Cutting a C₂₀H₁₆ hydrocarbon with three hexagons into fragments: lower bounds in the Hubbard model

The molecule is C₂₀H₁₆, with the SMILES C=Cc1ccc(C=Cc2ccccc2)c2ccccc12. Its 20 carbons, numbered in that order, have one π orbital each, and the 22 bonds are 1–2–…–14, 15–16–17–18–19–20, 3–20, 6–15, 9–14 and 15–20. The Hamiltonian is H = −t Σ hᵢⱼ + U Σ nᵢ↑nᵢ↓, where hᵢⱼ = Σσ (c†ᵢσ cⱼσ + h.c.) hops along a bond. Here t = 1 and U = 2, so energies are in units of t.

We bound E₀, the lowest energy of this finite lattice model with 20 π electrons, using interacting pieces of at most six atoms.

Bounds are rounded outwards (lower ones down, upper ones up), unless marked “about”. Gaps and percentages come from the printed numbers.

From above, the best determinant found, which breaks spin symmetry with |n↑ − n↓| up to 0.37, gives −17.056 and a matrix-product state of bond dimension 300 gives E₀ ≤ −18.422, with a hopping energy of −25.6. For a lower bound, put xᵢ = nᵢ − 1 and qᵢ = xᵢ²/2. Since Σxᵢ = 0, the on-site terms equal 2Σqᵢ. If H is cut into pieces, E₀ is at least the sum of their lowest eigenvalues, each taken over all electron numbers N and spins S (Anderson's bound).

Start with the stars (an atom and its neighbours). A piece that lies inside a larger one is dropped. Each term is shared equally among those of the 19 pieces that contain it. Like pieces share a row.

piece | how many | N, S | energy ≥
−h₁₂ − (1/2)h₂₃ + 2q₁ + q₂ + (1/2)q₃ | 1 | 3, 1/2 | −1.5875
−(1/2)(h₂₃ + h₃₄ + h₃,₂₀) + q₂ + (1/2)(q₃ + q₂₀) + (2/3)q₄ | 1 | 4, 1 | −1.3557
−(1/2)(h₃₄ + h₄₅) + (1/2)q₃ + (2/3)(q₄ + q₅) | 8 | 3, 1/2 | −1.0743
−(1/2)(h₃,₂₀ + h₁₅,₂₀ + h₁₉,₂₀) + (1/2)(q₃ + q₁₅ + q₂₀) + (2/3)q₁₉ | 2 | 4, 1 | −1.4061
−(1/2)(h₅₆ + h₆₇ + h₆,₁₅) + (2/3)(q₅ + q₇) + (1/2)(q₆ + q₁₅) | 1 | 4, 1 | −1.3877
−(1/2)(h₈₉ + h₉,₁₀ + h₉,₁₄) + (2/3)(q₈ + q₁₀ + q₁₄) + (1/2)q₉ | 1 | 4, 1 | −1.3690
−(1/2)(h₁₀,₁₁ + h₁₁,₁₂) + (2/3)(q₁₀ + q₁₁ + q₁₂) | 5 | 3, 1/2 | −1.0513

So E₀ ≥ −1.5875 − 1.3557 − 8×1.0743 − 2×1.4061 − 1.3877 − 1.3690 − 5×1.0513 = −22.3630. The pieces' ground states disagree: ⟨h₁₅,₁₆⟩ is 1.09 in {6, 15, 16, 20} but 1.41 in {15, 16, 17} (the symmetry-averaged trial state has 1.08), and ⟨q₃⟩ is 0.068 in {1, 2, 3} but 0.216 in {2, 3, 4, 20} (the trial state has 0.192). Moving a little of a term to the piece where it contributes the higher energy raises the sum.

The next table tunes the shares, then adds a free-electron piece that spans the whole graph (its minimum is −Σ|one-electron levels|), and then lets overlapping pieces trade terms Sᵢ·Sⱼ, xᵢxⱼ and longer hops that cancel in the sum. A linking piece is a bond that those rings miss, with its neighbours if that makes at most six.

pieces | how many | atoms in each | equal | tuned | free piece | trades | gap/hopping energy | seconds
bonds | 22 | 2 | −35.16 | −35.13 | −24.39 | −24.39 | 23% | 3.6
stars | 19 | 3–4 | −22.37 | −20.79 | −20.70 | −20.63 | 8.6% | 6.4
connected triples | 29 | 3 | −24.20 | −22.76 | −21.37 | −21.31 | 11% | 9.7
hexagons with linking pieces | 7 | 4–6 | −21.25 | −20.28 | −19.91 | −19.54 | 4.4% | 21
connected sets of four | 44 | 4 | −24.51 | −20.51 | −20.42 | −19.62 | 4.7% | 35
bonds with all their neighbours | 21 | 4–6 | −22.63 | −20.40 | −20.30 | −19.22 | 3.1% | 47

For the bonds with all their neighbours, the three steps remove 53%, 2% and 26% of the equal shares' gap. Without the free piece, the tuned bonds do worse than simply dropping U, which gives about −27.05.

Here is a whole certificate on the hexagons with linking pieces, with the shares from the column “free piece” rounded. One piece is left with no terms. A piece's slack is its mean in the trial state less its bound.

piece | copies | N, S | energy ≥ | slack
−h₁₂ − 0.8h₂₃ − 0.3(h₃₄ + h₃,₂₀) + 2(q₁ + q₂) + 1.6q₃ − 0.1q₄ + 0.4q₂₀ | 1 | 5, 1/2 | −2.086 | 0.134
−0.5h₃₄ − 0.1(h₃,₂₀ + h₆,₁₅) − 0.8h₄₅ − 0.4h₅₆ + 0.4q₃ + 2.1q₄ + 2q₅ + 0.3q₆ | 1 | 6, 0 | −1.569 | 0.180
−0.3h₅₆ − 0.6h₆₇ − 0.4(h₆,₁₅ + h₇₈) + 1.7q₆ + 1.9q₇ + 0.4(q₈ + q₁₅) | 1 | 5, 1/2 | −1.291 | 0.229
−0.3h₇₈ − 0.8h₈₉ − 0.7(h₉,₁₀ + h₉,₁₄) + 0.1(q₇ + q₁₀ + q₁₄) + 1.6q₈ + 2.2q₉ | 1 | 5, 1/2 | −2.171 | 0.206
−0.2(h₉,₁₀ + h₉,₁₄) − (h₁₀,₁₁ + h₁₁,₁₂ + h₁₂,₁₃ + h₁₃,₁₄) − 0.2q₉ + 1.9(q₁₀ + q₁₄) + 2(q₁₁ + q₁₂ + q₁₃) | 1 | 6, 0 | −3.911 | 0.117
−0.6(h₁₅,₁₆ + h₁₉,₂₀) − 0.3h₁₅,₂₀ − 0.9(h₁₆,₁₇ + h₁₈,₁₉) − h₁₇,₁₈ + 1.6(q₁₅ + q₂₀) + 2(q₁₆ + q₁₇ + q₁₈ + q₁₉) | 1 | 6, 0 | −3.473 | 0.337
−0.2(h₂₃ + h₃₄ + h₄₅ + h₈₉) − 0.6h₃,₂₀ − 0.3(h₅₆ + h₇₈) − 0.4(h₆₇ + h₁₅,₁₆ + h₁₉,₂₀) − 0.5h₆,₁₅ − 0.1(h₉,₁₀ + h₉,₁₄ + h₁₆,₁₇ + h₁₈,₁₉) − 0.7h₁₅,₂₀ | 1 | free | −5.491 | 0.366

So E₀ ≥ −2.086 − 1.569 − 1.291 − 2.171 − 3.911 − 3.473 − 5.491 = −19.992. The slacks add up to 1.569, which is this certificate's gap up to rounding, and 23% of that lies in the free piece. The best entry in the table of all the cuts gives −19.22 ≤ E₀ ≤ −18.422.